Casimir bounds for Mn₁₃ as a polyhedron of 10 triangles and 6 quadrilaterals

Sites 1, 3, 4, 5 are Mn³⁺ (s = 2); sites 2, 6…13 are Mn²⁺ (s = 5/2). H = Σ J Sᵢ·Sⱼ over 27 bonds (model values, cm⁻¹):
J = 12 on 1–4, 3–4, 4–5
J = 10 on 1–2, 1–6, 2–3, 2–4, 3–12, 4–6, 4–12, 5–6, 5–12
J = 6 on 2–7, 2–13, 6–7, 6–11, 7–8, 7–9, 8–9, 8–10, 8–13, 9–10, 9–11, 10–11, 10–13, 11–12, 12–13
Bound E₀, the lowest of its 6.3×10⁹ energies, by splitting H into solvable pieces.

Bounds, including those in the coupled state's steps, are rounded outwards (lower ones down, upper ones up). Gaps, the slack and its shares come from the printed numbers.

If H is a sum of pieces, E₀ is at least the sum of their lowest eigenvalues. S(A) sums the spins on the sites A, so S(A)² = Σ s(s+1) + 2Σ Sᵢ·Sⱼ. Two such spins of sizes a and b, coupled to c (written a ⊗ b → c), have S(A)·S(B) = [c(c+1) − a(a+1) − b(b+1)]/2. Images are under the 6 symmetries generated by (2 6)(3 5)(8 9)(11 13) and (1 3)(6 12)(7 13)(9 10).

Minimizing each bond, E₀ ≥ −9×10×2×(5/2 + 1) − 3×12×2×(2 + 1) − 15×6×(5/2)×(5/2 + 1) = −1633.5. That would need S₄·S(1,2,3,5,6,12) = −3×6 − 3×7 = −39, below its minimum −29.

A star is a site with some of its neighbours. A linear program shares the couplings among stars:
  6 S₄·S(1,2,3,5,6,12) ≥ −6×2×(27/2 + 1) = −174
  3 S₂·S(1,3,4,7,13) ≥ −3×(5/2)×(11 + 1) = −90; likewise S₆·S(1,4,5,7,11) and S₁₂·S(3,4,5,11,13)
  3 S₇·S(2,6,8,9) ≥ −3×(5/2)×(10 + 1) = −82.5; likewise S₁₁·S(6,9,10,12) and S₁₃·S(2,8,10,12)
  3 S₈·S(7,9,10,13) ≥ −3×(5/2)×(10 + 1) = −82.5; likewise S₉·S(7,8,10,11) and S₁₀·S(8,9,11,13)
  6 S₁·S(2,4,6) ≥ −6×2×(7 + 1) = −96; likewise S₃·S(2,4,12) and S₅·S(4,6,12)
  S₂·S(1,3,4) ≥ −(5/2)×(6 + 1) = −17.5; likewise S₆·S(1,4,5) and S₁₂·S(3,4,5)
Pairs in several pieces get their full J: 6 + 3 + 1 = 10 on 1–2, 2–4; 2×6 = 12 on 1–4; 2×3 = 6 on 2–7, 7–8, 8–9 (and pairs equivalent by symmetry). So E₀ ≥ −174 − 3×90 − 3×82.5 − 3×82.5 − 3×96 − 3×17.5 = −1279.5. No weights do better: ⟨Sᵢ·Sⱼ⟩ = −143/24 on 1–2; −49/12 on 1–4; −67/12 on 2–4; −6.25 on 2–7, 8–9; −7.5 on 7–8 (and images) obeys all such inequalities at this energy. But it makes S(7,8,9)² = 26.25 + 2×(−2×7.5 − 6.25) = −16.25, below its minimum 0.75.

Adding triangles:
  4 S₂·S(1,3,7,13) ≥ −4×(5/2)×(9 + 1) = −100; likewise S₆·S(1,5,7,11) and S₁₂·S(3,5,11,13)
  S₂·S(1,7,13) ≥ −(5/2)×(7 + 1) = −20 [6 images]
  2 S₄·S(1,3,5) ≥ −2×2×(6 + 1) = −28
  2.5 S(1,2,4)² ≥ 2.5×(1/2)×(3/2) = 1.875; likewise S(1,4,6)², S(2,3,4)², S(3,4,12)², S(4,5,6)² and S(4,5,12)²
  3 S(7,8,9)² ≥ 3×(1/2)×(3/2) = 2.25; likewise S(8,10,13)² and S(9,10,11)²
Pairs in several pieces get their full J: 5 + 4 + 1 = 10 on 1–2; 2×5 + 2 = 12 on 1–4; 2×5 = 10 on 2–4; 4 + 2×1 = 6 on 2–7 (and pairs equivalent by symmetry). Subtract the squares' s(s+1) terms, 42×8.75 + 30×6 = 547.5. So E₀ ≥ −3×100 − 6×20 − 28 + 6×1.875 + 3×2.25 − 547.5 = −977.5. Bicliques such as S(2,6)·S(1,4,7) gain nothing.

S(A)², S(B)² and S(A)·S(B) commute, so mixed pieces are solvable too, bonded or not:
  5.4 S₂·S(1,3,4,7,13) + 0.7 S(1,3,4,7,13)² is least at 5/2 ⊗ 9 → 13/2: 5.4×(−25) + 0.7×90 = −72 [3 images]
  −1.4 S(7,11)·S(1,4,5,6) + 2.3 S(1,4,5,6)² is least at 5 ⊗ 3/2 → 13/2: −1.4×7.5 + 2.3×3.75 = −1.875 [3 images]
  1.4 S(7,11,13)·S(8,9,10) + 1.25 S(8,9,10)² is least at 15/2 ⊗ 9/2 → 3: 1.4×(−38.25) + 1.25×24.75 = −22.6125
  −0.7 S(2,7)·S(8,10,13) + 0.1 S(2,7)² + 0.7 S(8,10,13)² is least at 5 ⊗ 5/2 → 15/2: −0.7×12.5 + 0.1×30 + 0.7×8.75 = 0.375 [6 images]
  2.5 S₇·S(2,6,8,9) + 0.35 S(2,6,8,9)² is least at 5/2 ⊗ 8 → 11/2: 2.5×(−22.5) + 0.35×72 = −31.05 [3 images]
  −6 S₁·S₃ ≥ −6×2×2 = −24; likewise S₁·S₅ and S₃·S₅
  −0.7 S₂·S₆ ≥ −0.7×(5/2)×(5/2) = −4.375; likewise S₂·S₁₂ and S₆·S₁₂
Pairs in several pieces get their full J: 5.4 + 4.6 = 10 on 1–2, 2–4; 4.6 + 1.4 − 6 = 0 on 1–3; 2×4.6 + 2×1.4 = 12 on 1–4; 2×1.4 − 2×1.4 = 0 on 1–7, 4–7; 1.4 − 1.4 = 0 on 1–11; 0.7 − 0.7 = 0 on 2–6, 2–9; 5.4 + 2.5 + 0.2 − 0.7 − 1.4 = 6 on 2–7; 2×0.7 − 2×0.7 = 0 on 2–8; 2.5 + 3×1.4 − 0.7 = 6 on 7–8; 1.4 − 2×0.7 = 0 on 7–10, 7–11; 2.5 + 2×1.4 + 0.7 = 6 on 8–9 (and pairs equivalent by symmetry). Subtract the squares' s(s+1) terms, 32.85×8.75 + 27×6 = 449.4375. So E₀ ≥ −3×72 − 3×1.875 − 22.6125 + 6×0.375 − 3×31.05 − 3×24 − 3×4.375 − 449.4375 = −869.7.

Any state's mean energy bounds E₀ from above. A collinear state with 2, 6, 8, 9, 12 down frustrates 1–4, 3–4, 4–5, 8–9, 10–11, 10–13 and gives −9×50 − 12×37.5 + 3×37.5 + 3×48 = −643.5. In a coupled state Sᵢ acts as gᵢS(A) (projection theorem), with g = 1 at first. Joining A to B adds the energy K times the product S(A)·S(B), where K = Σ J gᵢgⱼ over the bonds between them:
  Align S(1,3,5) to 6: g = 1/3.
  Align S(6,12) to 5: g = 1/2.
  Align S(7,13) to 5: g = 1/2.
  Align S(9,10) to 5: g = 1/2, inner bonds 6×6.25 = 37.5.
  S₈ with S(9,10), 5/2 ⊗ 5 → 11/2: product (35.75 − 8.75 − 30)/2 = −1.5, K = 2×6×(1/2) = 6, energy −9; g scales by (8.75 − 1.5)/35.75 = 29/143 and 114/143.
  S(6,12) with S(8,9,10), 5 ⊗ 11/2 → 21/2: product (120.75 − 30 − 35.75)/2 = 27.5, K = 0, energy 0; g scales by (30 + 27.5)/120.75 = 10/21 and 11/21.
  S(6,8,9,10,12) with S₁₁, 21/2 ⊗ 5/2 → 8: product (72 − 120.75 − 8.75)/2 = −28.75, K = 2×6×(5/21) + 2×6×(19/91) = 488/91, energy −14030/91; g scales by (120.75 − 28.75)/72 = 23/18 and −5/18.
  S₂ with S(6,8…12), 5/2 ⊗ 8 → 21/2: product (120.75 − 8.75 − 72)/2 = 20, K = 0, energy 0; g scales by (8.75 + 20)/120.75 = 5/21 and 16/21.
  S(2,6,8…12) with S(7,13), 21/2 ⊗ 5 → 11/2: product (35.75 − 120.75 − 30)/2 = −57.5, K = 2×6×(5/21)×(1/2) + 2×6×(920/3969)×(1/2) + 2×6×(5336/51597)×(1/2) + 2×6×(3496/17199)×(1/2) > 4.65945, energy < −267.918; g scales by (120.75 − 57.5)/35.75 = 23/13 and −10/13.
  S(1,3,5) with S(2,6…13), 6 ⊗ 11/2 → 5/2: product (8.75 − 42 − 35.75)/2 = −34.5, K = 2×10×(1/3)×(115/273) + 4×10×(1/3)×(21160/51597) > 8.27632, energy < −285.533; g scales by (42 − 34.5)/8.75 = 6/7 and 1/7.
  S(1,2,3,5…13) with S₄, 5/2 ⊗ 2 → 1/2: product (0.75 − 8.75 − 6)/2 = −7, K = 3×12×(2/7) + 10×(115/1911) + 2×10×(21160/361179) > 12.0592, energy < −84.414.
So E₀ ≤ 37.5 − 9 − 14030/91 − 267.918 − 285.533 − 84.414 < −763.54, with S = 1/2.

method | certified E₀ | relative gap to −798.56
27 bonds | ≥ −1633.50 | 105%
+ 213 stars | ≥ −1279.50 | 60%
+ 10 triangles | ≥ −977.50 | 22%
+ 21 bicliques | ≥ −977.50 | 22%
22 pieces as above | ≥ −869.70 | 8.9%
best mixed pieces found on pairs, ≤ 6 connected sites, stars or bicliques (0.3 s) | ≥ −866.54 | 8.5%
SDP, ⟨O†O⟩ ≥ 0 for O linear in the spins (20 moments, <0.1 s) | ≥ −1003.32 | 26%
SDP, O quadratic (602 moments, 0.8 s) | ≥ −809.07 | 1.3%
collinear | ≤ −643.50 | 19%
coupled | ≤ −763.54 | 4.4%
matrix-product state (80 multiplets kept, S = 1/2, 3 s) | ≤ −798.56 | 0

Uncertified ⟨Sᵢ·Sⱼ⟩, averaged over images, in the matrix-product state (coupled state in brackets): −5.02 (−4.76) on 1–2, −1.22 (−2.00) on 1–4, −1.54 (−0.41) on 2–4, −6.32 (−6.78) on 2–7, −5.48 (−4.94) on 7–8, 0.95 (1.58) on 8–9. The last split's slack, −798.56 + 869.7 = 71.14, divides among its pieces by how far their means in that state (from unrounded correlations) exceed their minima:
piece | mean | minimum | share with images
−0.7 S(2,7)·S(8,10,13) + 0.1 S(2,7)² + 0.7 S(8,10,13)² | 5.4 | 0.375 | 42%
−1.4 S(7,11)·S(1,4,5,6) + 2.3 S(1,4,5,6)² | 6.2 | −1.875 | 34%
5.4 S₂·S(1,3,4,7,13) + 0.7 S(1,3,4,7,13)² | −70.2 | −72 | 8%
1.4 S(7,11,13)·S(8,9,10) + 1.25 S(8,9,10)² | −17.4 | −22.6125 | 7%
2.5 S₇·S(2,6,8,9) + 0.35 S(2,6,8,9)² | −30.13 | −31.05 | 4%
−6 S₁·S₃ | −23.08 | −24 | 4%
−0.7 S₂·S₆ | −4.17 | −4.375 | 1%